A Delsarte–Yudin test of the 2-element subsets of 5 objects as a ground state of −ln r on S³

N = 10 classical particles lie on the unit sphere in ℝ⁴, and r is the chord between two. The energy E sums −ln r over all 45 pairs, and E₀ is its minimum. The candidate is the vectors in ℝ⁵ with 2 entries 3 and 3 entries −2, normalized, in the hyperplane of zero sum.

Bounds are rounded outwards (lower ones down, upper ones up). Unlike other decimals, differences from a bound (also as percentages) use its printed value.

Each has squared length 30. Moving j of the positive entries, in C(2, j) C(3, j) ways, lowers the dot product by 25j, so the inner product of the unit vectors is 1 − (5/6)j.

With t = x·y = 1 − r²/2, a pair has f(t) = −½ ln(2 − 2t). The zonal polynomials of S³ are P₁ = t, P₂ = (4t² − 1)/3, P₃ = 2t³ − t, P₄ = (16t⁴ − 12t² + 1)/5, … Decimals are calculated from unrounded values, and then rounded.
t | partners n | f | P₂ | P₃ | P₄
−2/3 | 3 | −0.6019864 | 7/27 | 2/27 | −19/81
1/6 | 6 | −0.2554128 | −8/27 | −17/108 | 11/81
So E/N = ½ Σ n f = −1.669218. The candidate's structure factors S_k = 1 + Σ n P_k are S₁ = 0, S₂ = 0, S₃ = 5/18, S₄ = 10/9, so it's a 2-design. Any configuration's S_k are sums of squares, and for h = Σ c_k P_k,
2E/N = 10c₀ − h(1) + Σ n (f − h) + Σ_(k≥1) c_k S_k.
A bound needs h ≤ f and c₁, c₂, … ≥ 0.

Interpolating f at its own −2/3, −2/3, 1/6, 1/6 gives Newton coefficients −0.6019864, 0.3, 0.139066, 0.09824167, and h = −0.2840362 + 0.5563736 P₁ + 0.1902609 P₂ + 0.04912084 P₃. It proves E₀/N ≥ −1.67605, and misses the candidate by (c₃S₃)/2 ≈ 0.0068.

In an ideal 3-design, the 9 partners would have Σt = −1, Σt² = 3/2, Σt³ = −1. Gauss quadrature puts them at the roots of 10t² + 6t − 1, that is at −0.7359, 0.1359, with weights 2.55, 6.45. Let h touch f nearby. The divided differences of f at −3/4, −3/4, 1/7, 1/7 are
order 0: −0.6263815, −0.6263815, −0.2694983, −0.2694983
order 1: 0.2857143, 0.3997092, 0.5833333
order 2: 0.1276743, 0.205659
order 3: 0.08734284
Newton's products expand as
t + 3/4 = 3/4 + P₁
(t + 3/4)² = 13/16 + (3/2) P₁ + (3/4) P₂
(t + 3/4)²(t − 1/7) = 29/112 + (95/112) P₁ + (57/56) P₂ + (1/2) P₃
So h = −0.2857448 + 0.5513112 P₁ + 0.1846583 P₂ + 0.04367142 P₃. The slack f − h = (t + 3/4)²(t − 1/7)² f⁽⁴⁾(ξ)/24 is nonnegative, like every derivative of f. Hence E₀/N ≥ (10c₀ − h(1))/2 ≈ (10 × (−0.2857448) − 0.4938961)/2, and
−1.67568 ≤ E₀/N ≤ −1.66921.

These bounds differ by 0.00647, which is 1.2% of the 0.544 saved over random positions. Of the slack, 4.4% comes from t = −2/3, 1.6% from t = 1/6 and 94.0% from S₃. The candidate is not a ground state: numerical descent reaches a verified E/N ≤ −1.67115, which is below the candidate's E/N by 0.00193, or 30% of the gap. So −1.67568 ≤ E₀/N ≤ −1.67115.

Lower degrees give −1.80 (degree 1, contacts at −0.111) and −1.693 (degree 2, contacts at −1, 0.063).